Flux 0 or π in the Hubbard model with exchange on the staggered dimer ladder

Spin-½ electrons move on an infinite one-dimensional lattice with sites A, B, C and D in each cell. Each cell's bonds, with the far end's cell offset in brackets, are of three types:
  α (strong legs): A–B, D–C(1), with t = 1, J = 1
  β (weak legs): C–D, B–A(1), with t = 0.5, J = 0.25
  γ (rungs): A–C, B–D, with t = 1, J = 1
Each site has three bonds.

  H = Σ_bonds [−t T_ij + J S_i·S_j] + Σ_sites U d_i,

with T_ij = Σ_σ (c†_iσ c_jσ + h.c.), n_i = n_i↑ + n_i↓, d_i = n_i↑ n_i↓ and S_i the spin at i. Here U = 2. In a second model t has the opposite sign on A–C, in every cell. Which has the lower ground-state energy per site e, at n = 1/4, 1/2, 3/4, 1 and 5/4 electrons per site?

Bounds are rounded outwards (lower ones down, upper ones up), and a tiny safety margin can shift even round values. Gaps come from the printed numbers.

Only the product of signs around a ring matters. The mean diagonal element of the k-th power of the matrix −t_ij sums closed walks of k steps. For k = 2 to 6 it is 2.25, 0, 10.0625, 0 and 51.890625 in the first model, and 2.25, 0, 6.0625, 0 and 17.390625 in the second, so rings of four sites tell them apart.

Lower bounds come from Anderson's argument. In a symmetry-averaged state equivalent terms have equal means, so one cell of H − μ Σ n_i has the same mean as any cluster operator h with the same total coefficient for each type of term. That mean is at least the lowest level of h over all particle numbers. All sites are equivalent. In the second model the symmetries may change signs of c, so within a type a hopping on a reversed bond counts with a minus sign. The coefficients are optimized on the sites A0 B0 C0 D0, and then on A0 B0 C0 D0 A1 B1 C1, there with T_ij and S_i·S_j allowed on further pairs, in 3 s a point. Sites are named by position, so B1 is site B of cell 1. Upper bounds are from matrix-product states of bond dimension up to 56. The gap between the two is given relative to the energy that the upper bound gains over uncorrelated sites, filled at random so as to minimize just the on-site terms.

For the first model at n = 3/4, with sites numbered from 1 as listed, the coefficients on four sites, at μ = −0.41, round to
  h = −2 T_12 − T_34 − 2(T_13 + T_24)/2 + 2 S_1·S_2 + 0.5 S_3·S_4 + 2(S_1·S_3 + S_2·S_4)/2 + 5.06(d_1 + d_2)/2 + 2.94(d_3 + d_4)/2 + 1.88(n_1 + n_2)/2 − 0.24(n_3 + n_4)/2.
With 0, 1, 2, … electrons the lowest levels are about 0.00, −2.09, −4.258, −4.06, −4.254, −2.26, −0.25, 5.52, 11.28. The proved minimum gives e ≥ [−4.2578 − 0.41 × 3]/4 ≥ −1.372.

For the second, the coefficients on four sites, at μ = −1.52, round to
  h = −2 T_12 − T_34 + T_13 − T_24 + 2 S_1·S_2 + 0.5 S_3·S_4 + S_1·S_3 + S_2·S_4 + 2.69 d_1 + 2.69 d_2 + 1.31 d_3 + 1.31 d_4 + 2.27 n_1 + 2.27 n_2 + 0.77 n_3 + 0.77 n_4.
The levels are about 0.00, −0.44, −0.828, −0.829, −0.831, 2.51, 5.97, 13.03, 20.16. The proved minimum gives e ≥ [−0.8307 − 1.52 × 3]/4 ≥ −1.348.

The table's other lower bounds, including all those on 7 sites, come from separate certificates that are not shown. Unless stated otherwise, what follows uses the better lower bound in each row.
n | model | lower bound, 4 sites | lower bound, 7 sites | upper bound | uncorrelated sites | gap
1/4 | first | −0.635 | −0.631 | −0.592 | 0 | 6.6%
1/4 | second | −0.478 | −0.469 | −0.448 | 0 | 4.7%
1/2 | first | −1.269 | −1.044 | −0.990 | 0 | 5.5%
1/2 | second | −0.954 | −0.894 | −0.851 | 0 | 5.1%
3/4 | first | −1.372 | −1.167 | −1.118 | 0 | 4.4%
3/4 | second | −1.348 | −1.233 | −1.184 | 0 | 4.1%
1 | first | −1.468 | −1.160 | −1.118 | 0 | 3.8%
1 | second | −1.672 | −1.289 | −1.249 | 0 | 3.2%
5/4 | first | −0.872 | −0.667 | −0.618 | 0.500 | 4.4%
5/4 | second | −0.848 | −0.733 | −0.684 | 0.500 | 4.1%

The second energy minus the first lies, at
  n = 1/4: between −0.469 + 0.592 = 0.123 and −0.448 + 0.631 = 0.183, so the first model is lower.
  n = 1/2: between −0.894 + 0.990 = 0.096 and −0.851 + 1.044 = 0.193, so the first model is lower.
  n = 3/4: between −1.233 + 1.118 = −0.115 and −1.184 + 1.167 = −0.017, so the second model is lower.
  n = 1: between −1.289 + 1.118 = −0.171 and −1.249 + 1.160 = −0.089, so the second model is lower.
  n = 5/4: between −0.733 + 0.618 = −0.115 and −0.684 + 0.667 = −0.017, so the second model is lower.
The 4-site bounds already decide n = 1/4 and 1/2. By continuity the two energies cross between n = 1/2 and 3/4.